Three bosons in a triple well, in one dimension

Three bosons (ħ = m = 1) move in the continuum on the whole line, in the potential v(x) = −5/cosh²((x + 2)/0.75) − 6/cosh²(x/0.75) − 5/cosh²((x − 2)/0.75). They have the Rydberg-dressed repulsion w(r) = 1/[1 + r⁶]. E is the lowest level, and E′ the second level.

Bounds, including those on v and orbital energies, are rounded outwards (lower ones down, upper ones up). Gaps come from the printed numbers.

Cutting the line at ±6 with Neumann conditions can only lower E, and v ≥ −0.001 outside. With one, two or three particles out there, their repulsion dropped and the rest bounded as below, the energy is at least −8.271 − 0.001 = −8.272, −4.476 − 2 × 0.001 = −4.478 or −3 × 0.001 = −0.003. So a lower bound for |x| < 6 holds on the whole line, up to −8.272.

Inside the cuts, orbitals 1 to 4 have energies of at least −4.476, −3.566, −3.429, −1.807. Dropping w gives E ≥ −3 × 4.476 = −13.428.

A preliminary trial state gives E ≤ −11.76. Bazley's inequality w ≥ P[P(w + c)⁻¹P]⁻¹P − c holds for any projection P and shift c > 0. If P keeps the orbital products with energy under the cutoff −11.76 + 3c, all others stay at or above −11.76, and a finite matrix gives the bound. Projected singly, the pairs in the orbitals (1,1,1), even or odd under exchange, would trade means for harmonic means:
pair | number | ⟨w⟩ | 1/⟨1/(w + 0.3)⟩ − 0.3
(1,1) even | 3 | 0.793 | 0.600
First order is about −13.428 + 3 × 0.793 ≈ −11.049. The cutoff −10.86 keeps six states and gives −11.873. The best trial state's main configurations in the first eight orbitals have these uncertified weights.
orbitals | energy | in that matrix's lowest state | in the best trial state
(1,1,3) | −2 × 4.476 − 3.429 = −12.381 | 0.5147 | 0.5347
(1,1,1) | −3 × 4.476 = −13.428 | 0.3849 | 0.3531
(1,2,2) | −4.476 − 2 × 3.566 = −11.608 | 0.0854 | 0.0832
(1,3,3) | −4.476 − 2 × 3.429 = −11.334 | 0.0150 | 0.0242
(3,3,3) | −3 × 3.429 = −10.287 | left out | 0.0025
(1,4,4) | −4.476 − 2 × 1.807 = −8.090 | left out | 0.0006
(2,2,3) | −2 × 3.566 − 3.429 = −10.561 | left out | 0.0004
all others | – | under 0.0005 | 0.0013

Rayleigh–Ritz with walls at ±6 gives upper bounds, and gaps are relative to w's effect, 1.66.
c | cutoff | Neumann states | lower | upper | gap | time
0.3 | −10.86 | 6 | −11.88 | −11.74 | 8.4% | 50 ms
1 | −8.76 | 20 | −11.789 | −11.756 | 2.0% | 50 ms
2 | −5.76 | 66 | −11.7678 | −11.7625 | 0.32% | 50 ms
3 | −2.76 | 165 | −11.7658 | −11.7630 | 0.17% | 70 ms
7 | 9.24 | 1044 | −11.76392 | −11.76347 | 0.027% | 0.64 s
With fewer states, Neumann cuts at ±3 give −11.905 inside and −9.536 outside, and walls there give −11.650. Neumann cuts at ±4 give −11.766 inside and −8.368 outside, and walls there give −11.762. Altogether −11.76392 ≤ E ≤ −11.76347.

The same method encloses the other states.
state | bound without w (inside the cuts) | main orbitals and weight | lower | upper | minus E
second level | −12.518 | (1,1,2), 96% | −11.40794 | −11.40747 | [0.35553, 0.35645]
third level | −12.381 | (1,2,2), 46% | −11.12506 | −11.12473 | [0.63841, 0.63919]

Other repulsions give:
w | E | E′ − E
0.1/[1 + r⁶] | [−13.19268, −13.19264] | [0.79569, 0.79576]
0.25/[1 + r⁶] | [−12.86035, −12.86021] | [0.63772, 0.63797]
0.5/[1 + r⁶] | [−12.38197, −12.38150] | [0.43971, 0.44055]
1.5/[1 + r⁶] | [−11.4373, −11.4354] | [0.5320, 0.5366]